BC₂¹⁶⁺ as a symmetric line: a lower bound from the local energy of a combination of Slater functions

An electron moves around these fixed nuclei, with positions (x, y, z) in bohr:
  1: charge 5 at (0, 0, 0)
  2: charge 6 at (0, 0, 0.2)
  3: charge 6 at (0, 0, −0.2)
E is the ground-state energy. In atomic units, without the constant repulsion between the nuclei, H = −∇²/2 + V, where V is the sum over the nuclei of −(charge)/(distance from the nucleus). Write Δ for ∇².
A variational calculation with many Gaussians gives E ≈ −66.049 (computed). The task is to prove a lower bound without a basis set.

Terms that are alike share a coefficient, and are written as sums:
  Σ is over all the nuclei
  Σ_A is over nucleus 1
  Σ_B is over nuclei 2 and 3
  Σ_K is over the pairs (1, 2) and (1, 3), 0.20 apart
  Σ_L is over the pair (2, 3), 0.40 apart
  Σ_T is over the triple (1, 2, 3)
Inside a sum, a, b and d are the electron's distances from the first, second and third nucleus. So |∇a| = 1 and Δa = 2/a, and c = ∇a·∇b is the cosine of the angle between the directions to the two nuclei. Also r² = x² + y² + z².

For a positive function P, which may have cusps but no kink across a surface, the local energy of φ = P is
  W = Hφ/φ = V − ΔP/(2P).
For any state ψ, integration by parts gives ⟨ψ|H − W|ψ⟩ = ∫|∇ψ − ψ∇φ/φ|²/2 ≥ 0, so E ≥ inf W (Barta's inequality). If P is a linear combination of fixed functions, W ≥ a given bound is one linear constraint on the coefficients for each point, so the best bound comes from linear programs, and needs no integrals. Only a few constraints are active. Adding a multiple of f to P changes W at the rate ((V − W)f − Δf/2)/P. The sum of these rates, weighted by the active constraints' Lagrange multipliers, is the rate at which the best bound starts to change, so it gives the coefficient's sign. The exception is an f that outgrows P far away, as a negative coefficient would then make P negative. Limits are for ε → 0⁺. Where W diverges, the constraint is that its leading coefficient is not negative, and the rates are those of that coefficient. The rates use the printed coefficients. Multipliers and optimized values are only computed. The multipliers add up to 1, apart from those where W diverges, and negligible ones are left out. “Proved” means that P > 0 and W ≥ the bound were verified for all configurations by interval arithmetic on boxes, with 1/r as a coordinate far away, and with each pole bounded through its coefficient. Proved bounds are rounded down, and the gaps and their percentages come from the bounds and E as printed.

Far away, W tends to −k²/2 if P falls off as exp(−kr), so the bound can only approach E if k ≤ √(−2E) ≈ 11.5. Start with equal orbitals on all the nuclei, P = Σ(exp(−10a)). At a nucleus, W has a pole with coefficient 10/P minus the charge. For one nucleus of each kind:
  nucleus 1: P ≈ 1.271, coefficient 2.868
  nucleus 2: P ≈ 1.154, coefficient 2.666
No pole is negative, and E ≥ −84.3 is proved, which leaves a gap of 18 to the computed E. W is lowest at (0, 0, 0.1), 0.10 from nuclei 1 and 2, which is constraint (1).

Each new term comes from a scan of simple ones, with exponents and constants sized from the variational calculation. Every candidate in turn is added, with all the coefficients roughly optimized, and is set aside if that fails or makes them very large. One of the rest is picked by how close its bound comes to the computed E, with a penalty for a long formula. The other candidates shown are sampled afterwards, favouring those that gain, but leaving out any that beat it or nearly tie. Pairs of the candidates shown are tried too, though some may be skipped. A pair is kept only if it looks clearly better than those tried that include the term picked and have no tiny coefficient. The search also tries dropping a term that it added earlier. These tries are reported only when they are adopted.

Round 1. About 70 candidates are tried for a term βf, including these:
  f = Σ_L(exp(−5a − 5b)/(a + b)), Δf = Σ_L((−10/(a(a + b)) − 10/(b(a + b)) + 50(1 + c)/(a + b) − 2/(a(a + b)²) − 2/(b(a + b)²) + 20(1 + c)/(a + b)² + 4(1 + c)/(a + b)³) exp(−5a − 5b)).
  f = Σ_B(exp(−10a)/(0.2 + a)), Δf = Σ_B((−20/(a(0.2 + a)) + 100/(0.2 + a) − 2/(a(0.2 + a)²) + 20/(0.2 + a)² + 2/(0.2 + a)³) exp(−10a)).
  f = Σ_L(exp(−10a − 5b) + exp(−5a − 10b)), Δf = Σ_L((−20/a − 10/b + 125 + 100c) exp(−10a − 5b) + (−10/a − 20/b + 125 + 100c) exp(−5a − 10b)).
  f = Σ_L(exp(−5a − 5b)), Δf = Σ_L((−10/a − 10/b + 50 + 50c) exp(−5a − 5b)).
  f = Σ_K(exp(−5a − 5b)), Δf = Σ_K((−10/a − 10/b + 50 + 50c) exp(−5a − 5b)).
  f = Σ_A(a³ exp(−10a)), Δf = Σ_A((12a − 80a² + 100a³) exp(−10a)). It outgrows P far away, so β ≥ 0.
With all the coefficients optimized again:
  f | rate at (1) | best β | bound
  Σ_L(exp(−5a − 5b)/(a + b)) | 23 | 1.8 | −72.3
  Σ_B(exp(−10a)/(0.2 + a)) | −21 | −0.062 | −83.4
  Σ_L(exp(−10a − 5b) + exp(−5a − 10b)) | 7.1 | 2.5 | −74.9
  Σ_L(exp(−5a − 5b)) | 3.6 | 3.1 | −78.9
  Σ_K(exp(−5a − 5b)) | 20 | 4.6 | −69.9
  Σ_A(a³ exp(−10a)) | −0.14 | no gain (meaning under about 1% of what is left to gain)
Keep Σ_K(exp(−5a − 5b)), so that P = Σ(exp(−10a)) + β Σ_K(exp(−5a − 5b)).
With β = 4.5, E ≥ −70 is proved, which leaves a gap of 4.0.

Round 2. About 70 candidates are tried for a term γf, including these:
  f = exp(−15√(0.1 + r²)), Δf = (225r²/(0.1 + r²) + 15r²/((0.1 + r²)√(0.1 + r²)) − 45/√(0.1 + r²)) exp(−15√(0.1 + r²)).
  f = Σ_B(exp(−10a)), Δf = Σ_B((100 − 20/a) exp(−10a)).
  f = Σ_K(exp(−10b)/(0.2 + a)), Δf = Σ_K((−20/(b(0.2 + a)) + 100/(0.2 + a) − 2/(a(0.2 + a)²) + 20c/(0.2 + a)² + 2/(0.2 + a)³) exp(−10b)).
  f = Σ_A(exp(−10a)), Δf = Σ_A((100 − 20/a) exp(−10a)).
With all the coefficients optimized again:
  f | best γ | bound
  exp(−15√(0.1 + r²)) | 27 | −67.8
  Σ_B(exp(−10a)) | −0.43 | −69.7
  Σ_K(exp(−10b)/(0.2 + a)) | −0.11 | −69.4
  Σ_A(exp(−10a)) | 0.75 | −69.7
Keep exp(−15√(0.1 + r²)), so that P = Σ(exp(−10a)) + β Σ_K(exp(−5a − 5b)) + γ exp(−15√(0.1 + r²)).
With γ = 27 and β = 3, E ≥ −67.81 is proved, which leaves a gap of 1.8.
At the optimum, the active constraints are:
  (1) (0.08, 0, 0.17), 0.085 from nucleus 2: multiplier 0.66
  (2) (0.12, 0, 0), 0.12 from nucleus 1: multiplier 0.34

Round 3. About 70 candidates are tried for a term δf, including these:
  f = Σ_L(exp(−10b)/(0.2 + a) + exp(−10a)/(0.2 + b)), Δf = Σ_L((−20/(a(0.2 + b)) + 100/(0.2 + b) − 2/(b(0.2 + b)²) + 20c/(0.2 + b)² + 2/(0.2 + b)³) exp(−10a) + (−20/(b(0.2 + a)) + 100/(0.2 + a) − 2/(a(0.2 + a)²) + 20c/(0.2 + a)² + 2/(0.2 + a)³) exp(−10b)).
  f = Σ_L(exp(−10b)/(0.5 + a) + exp(−10a)/(0.5 + b)), Δf = Σ_L((−20/(a(0.5 + b)) + 100/(0.5 + b) − 2/(b(0.5 + b)²) + 20c/(0.5 + b)² + 2/(0.5 + b)³) exp(−10a) + (−20/(b(0.5 + a)) + 100/(0.5 + a) − 2/(a(0.5 + a)²) + 20c/(0.5 + a)² + 2/(0.5 + a)³) exp(−10b)).
  f = exp(−15√(0.03 + r²)), Δf = (225r²/(0.03 + r²) + 15r²/((0.03 + r²)√(0.03 + r²)) − 45/√(0.03 + r²)) exp(−15√(0.03 + r²)).
  f = Σ_A(exp(−10a)).
With all the coefficients optimized again:
  f | rates at (1), (2) | weighted sum | best δ | bound
  Σ_L(exp(−10b)/(0.2 + a) + exp(−10a)/(0.2 + b)) | 10, −4.5 | 5.1 | 0.13 | −67.35
  Σ_L(exp(−10b)/(0.5 + a) + exp(−10a)/(0.5 + b)) | 6.3, −3.5 | 3.0 | 0.19 | −67.39
  exp(−15√(0.03 + r²)) | −0.440, 0.837 | −0.0058 | no gain
  Σ_A(exp(−10a)) | −3.9, 1.4 | −2.1 | −0.17 | −67.50
Keep Σ_L(exp(−10b)/(0.2 + a) + exp(−10a)/(0.2 + b)), so that P = Σ(exp(−10a)) + β Σ_K(exp(−5a − 5b)) + γ exp(−15√(0.1 + r²)) + δ Σ_L(exp(−10b)/(0.2 + a) + exp(−10a)/(0.2 + b)).
With δ = 0.13, γ = 43 and β = 3.4, E ≥ −67.36 is proved, which leaves a gap of 1.3.
At the optimum, the active constraints are:
  (1) (0.09, 0, 0.18), 0.092 from nucleus 2: multiplier 0.51
  (2) (0.08, 0, 0), 0.080 from nucleus 1: multiplier 0.49

Round 4. So far k = 10. Try other values in P = Σ(exp(−ka)) + β Σ_K(exp(−0.5ka − 0.5kb)) + γ exp(−15√(0.1 + r²)) + δ Σ_L(exp(−kb)/(0.2 + a) + exp(−ka)/(0.2 + b)), optimizing the coefficients for each:
  k = 8.2: −76.99
  k = 9.1: −70.42
  k = 9.9: −67.51
  k = 10: −67.35
  k = 11: −70.75
So k stays at 10.

Round 5. About 60 candidates are tried for a term ηf, including these:
  f = Σ_K((b − a) exp(−10b)), Δf = Σ_K((−2/a + 2/b − 40 + 20a/b − 100a + 100b + 20c) exp(−10b)).
  f = Σ_L(exp(−2a − 8b) + exp(−8a − 2b)), Δf = Σ_L((−4/a − 16/b + 68 + 32c) exp(−2a − 8b) + (−16/a − 4/b + 68 + 32c) exp(−8a − 2b)).
  f = Σ_T(abd exp(−3.4a − 3.4b − 3.4d)).
  f = Σ_K(ab exp(−15a − 15b)), Δf = Σ_K((2a/b + 2b/a − 30a(2 + c) − 30b(2 + c) + 2c + 450ab(1 + c)) exp(−15a − 15b)).
With all the coefficients optimized again:
  f | rates at (1), (2) | weighted sum | best η | bound
  Σ_K((b − a) exp(−10b)) | −0.23, 0.60 | 0.18 | 1.1 | −67.00
  Σ_L(exp(−2a − 8b) + exp(−8a − 2b)) | 1.83, −2.37 | −0.23 | −0.25 | −67.32
  Σ_T(abd exp(−3.4a − 3.4b − 3.4d)) | −0.032, −0.032 | −0.032 | no gain
  Σ_K(ab exp(−15a − 15b)) | 0.0064, 0.0080 | 0.0072 | 57 | −67.05
Keep Σ_K((b − a) exp(−10b)), so that P = Σ(exp(−10a)) + β Σ_K(exp(−5a − 5b)) + γ exp(−15√(0.1 + r²)) + δ Σ_L(exp(−10b)/(0.2 + a) + exp(−10a)/(0.2 + b)) + η Σ_K((b − a) exp(−10b)).
With η = 1.1, δ = 0.15, γ = 41 and β = 1.23, E ≥ −67.02 is proved, which leaves a gap of 0.97.
At the optimum, the active constraints are:
  (1) (0.1, 0, 0.14), 0.12 from nucleus 2: multiplier 0.51
  (2) (0.075, 0, 0), 0.075 from nucleus 1: multiplier 0.4
  (3) (0, 0, 0.26), 0.060 from nucleus 2: multiplier 0.09

Round 6. About 60 candidates are tried for a term ζf, including these:
  f = Σ_B(a exp(−10a)), Δf = Σ_B((2/a − 40 + 100a) exp(−10a)). It outgrows P far away, so ζ ≥ 0.
  f = Σ_B(a exp(−30a)), Δf = Σ_B((2/a − 120 + 900a) exp(−30a)).
  f = Σ_B(a exp(−15a)), Δf = Σ_B((2/a − 60 + 225a) exp(−15a)).
  f = Σ_K(ab exp(−15a − 15b)).
  f = Σ_A(a² exp(−30a)), Δf = Σ_A((6 − 180a + 900a²) exp(−30a)).
  f = Σ_K((a² − b²) exp(−30a)), Δf = Σ_K((−180a + 60b²/a + 900a² − 900b² + 120bc) exp(−30a)).
With all the coefficients optimized again:
  f | rates at (1), (2), (3) | weighted sum | best ζ | bound
  Σ_B(a exp(−10a)) | 0.26, −1.0, −2.3 | −0.47 | no gain
  Σ_B(a exp(−30a)) | −0.12, −0.10, 2.0 | 0.079 | 0.26 | −66.98
  Σ_B(a exp(−15a)) | 0.61, −0.50, 1.0 | 0.20 | 0.13 | −66.98
  Σ_K(ab exp(−15a − 15b)) | 0.012, 0.013, 0.0058 | 0.012 | 30 | −66.74
  Σ_A(a² exp(−30a)) | −0.0085, 0.055, −0.0058 | 0.017 | 15 | −66.84
  Σ_K((a² − b²) exp(−30a)) | 0.12, 0.52, 0.013 | 0.27 | 0.74 | −66.81
Keep Σ_K(ab exp(−15a − 15b)), so that P = Σ(exp(−10a)) + β Σ_K(exp(−5a − 5b)) + γ exp(−15√(0.1 + r²)) + δ Σ_L(exp(−10b)/(0.2 + a) + exp(−10a)/(0.2 + b)) + η Σ_K((b − a) exp(−10b)) + ζ Σ_K(ab exp(−15a − 15b)).
With ζ = 30, η = 1.2, δ = 0.166, γ = 40 and β = 1.05, E ≥ −66.76 is proved, which leaves a gap of 0.71.

In all, P = Σ(exp(−10a)) + 1.05 Σ_K(exp(−5a − 5b)) + 40 exp(−15√(0.1 + r²)) + 0.166 Σ_L(exp(−10b)/(0.2 + a) + exp(−10a)/(0.2 + b)) + 1.2 Σ_K((b − a) exp(−10b)) + 30 Σ_K(ab exp(−15a − 15b))
gives E ≥ −66.76. The gap is 1.1% of the binding energy, −E.